Certified correlations of the spin-½ XXZ bond-alternating chain

Each cell n ∈ ℤ has spins aₙ and bₙ of length ½ (ħ = 1), and

H = Σₙ [aˣₙbˣₙ + aʸₙbʸₙ − 0.5 aᶻₙbᶻₙ + 0.5 (bˣₙaˣₙ₊₁ + bʸₙaʸₙ₊₁) − 0.25 bᶻₙaᶻₙ₊₁].

Bound the mean of O = aᶻₙbᶻₙ, averaged over n, in every ground state, and then other correlations.

Bounds are rounded outwards (lower ones down, upper ones up). Widths come from the printed bounds.

The spectrum of O runs from −0.25 to 0.25. A matrix-product state of bond dimension χ = 48 has energy at most U = −0.4284 per cell. A ground state of H is a trial state for H + tΣₙO, so if that operator's energy is at least L(t), then t⟨O⟩ ≥ L(t) − U.

For t = 1, that operator is the sum of the translates of

K = aˣ₁bˣ₁ + aʸ₁bʸ₁ + 0.5 aᶻ₁bᶻ₁ + 0.5 (bˣ₁aˣ₂ + bʸ₁aʸ₂) − 0.25 bᶻ₁aᶻ₂.

The sectors of K begin at −0.6624 for total Sᶻ = ±½ and 0.0625 for ±3/2. So ⟨O⟩ ≥ (−0.663 + 0.4284)/1 ≥ −0.235.

For t = −0.5, take

K = aˣ₁bˣ₁ + aʸ₁bʸ₁ − aᶻ₁bᶻ₁ + 0.5 (bˣ₁aˣ₂ + bʸ₁aʸ₂) − 0.25 bᶻ₁aᶻ₂.

The sectors of K begin at −0.4023 for total Sᶻ = ±½ and −0.3125 for ±3/2. So ⟨O⟩ ≤ (−0.403 + 0.4284)/(−0.5) ≤ −0.050.

Averaged over translations, any state's density matrix on the consecutive sites a₁, b₁, a₂, b₂, a₃, b₃, a₄, b₄ (written a₁…b₄) has equal marginals on its first and last six spins. Minimizing the energy over all such matrices, at round values of t picked with hindsight from the optimization below, gives:

t | L(t) | ⟨O⟩
−0.5 | −0.390 | ≤ −0.076
−0.2 | −0.4072 | ≤ −0.106
−0.1 | −0.4189 | ≤ −0.095
0.1 | −0.4500 | ≥ −0.216
0.2 | −0.4686 | ≥ −0.201
0.5 | −0.532 | ≥ −0.208

With t optimized for each side, and shown rounded, the interval closes as follows. Each row rests on separate certificates, which are not printed. Widths are fractions of the operator's spectral range.

best cluster tried of each length, by L(0) | L(0) | best t (lower, upper) | ⟨O⟩ | width | time
a₁b₁a₂ | −0.455 | 1.18, −0.43 | −0.234 to −0.053 | 36% | 0.06 s
a₁…b₂ | −0.455 | 1.18, −0.43 | −0.234 to −0.053 | 36% | 0.09 s
a₁…a₃ | −0.439 | 0.44, −0.27 | −0.213 to −0.085 | 26% | 0.1 s
a₁…b₃ | −0.439 | 0.43, −0.27 | −0.213 to −0.085 | 26% | 0.2 s
a₁…a₄ | −0.4333 | 0.252, −0.186 | −0.200 to −0.106 | 19% | 0.3 s
a₁…b₄ | −0.4333 | 0.252, −0.186 | −0.200 to −0.106 | 19% | 0.5 s

Without any U, a₁…b₄ allows −0.25 to 0.25; with U = −0.37499 (χ = 1), −0.25 to 0.021; with U = −0.4197 (χ = 2), −0.223 to −0.071; with U = −0.42777 (χ = 4), −0.203 to −0.103.

The same method bounds other means. The last two columns, from the density matrix that gives L(0) and from the trial state, are uncertified.

operator | spectral range | proved on a₁…b₄ | width | at L(0) | trial state
aˣₙbˣₙ + aʸₙbʸₙ | 1 | −0.450 to −0.353 | 9.7% | −0.405 | −0.415
aᶻₙbᶻₙ | 0.5 | −0.200 to −0.106 | 19% | −0.157 | −0.167
bˣₙaˣₙ₊₁ + bʸₙaʸₙ₊₁ | 1 | −0.285 to −0.161 | 12% | −0.226 | −0.203
bᶻₙaᶻₙ₊₁ | 0.5 | −0.064 to 0.005 | 14% | −0.028 | −0.020
aᶻₙaᶻₙ₊₁ | 0.5 | −0.044 to 0.004 | 9.6% | −0.019 | −0.018
aˣₙaˣₙ₊₁ + aʸₙaʸₙ₊₁ | 1 | 0.160 to 0.259 | 9.9% | 0.215 | 0.194
aᶻₙbᶻₙ₊₁ | 0.5 | −0.039 to 0.014 | 11% | −0.012 | −0.011
aˣₙbˣₙ₊₁ + aʸₙbʸₙ₊₁ | 1 | −0.255 to −0.151 | 10% | −0.206 | −0.182
bᶻₙaᶻₙ₊₂ | 0.5 | −0.039 to 0.023 | 12% | −0.008 | −0.004

These averages over n have consequences. The spins aₙ and bₙ are entangled for at least some n, as −0.353 < −0.25, the limit for separable states. The term −0.5 aᶻₙbᶻₙ has a positive mean energy, at least 0.053. The signs of ⟨bᶻₙaᶻₙ₊₁⟩, ⟨aᶻₙaᶻₙ₊₁⟩, ⟨aᶻₙbᶻₙ₊₁⟩ and ⟨bᶻₙaᶻₙ₊₂⟩ stay open.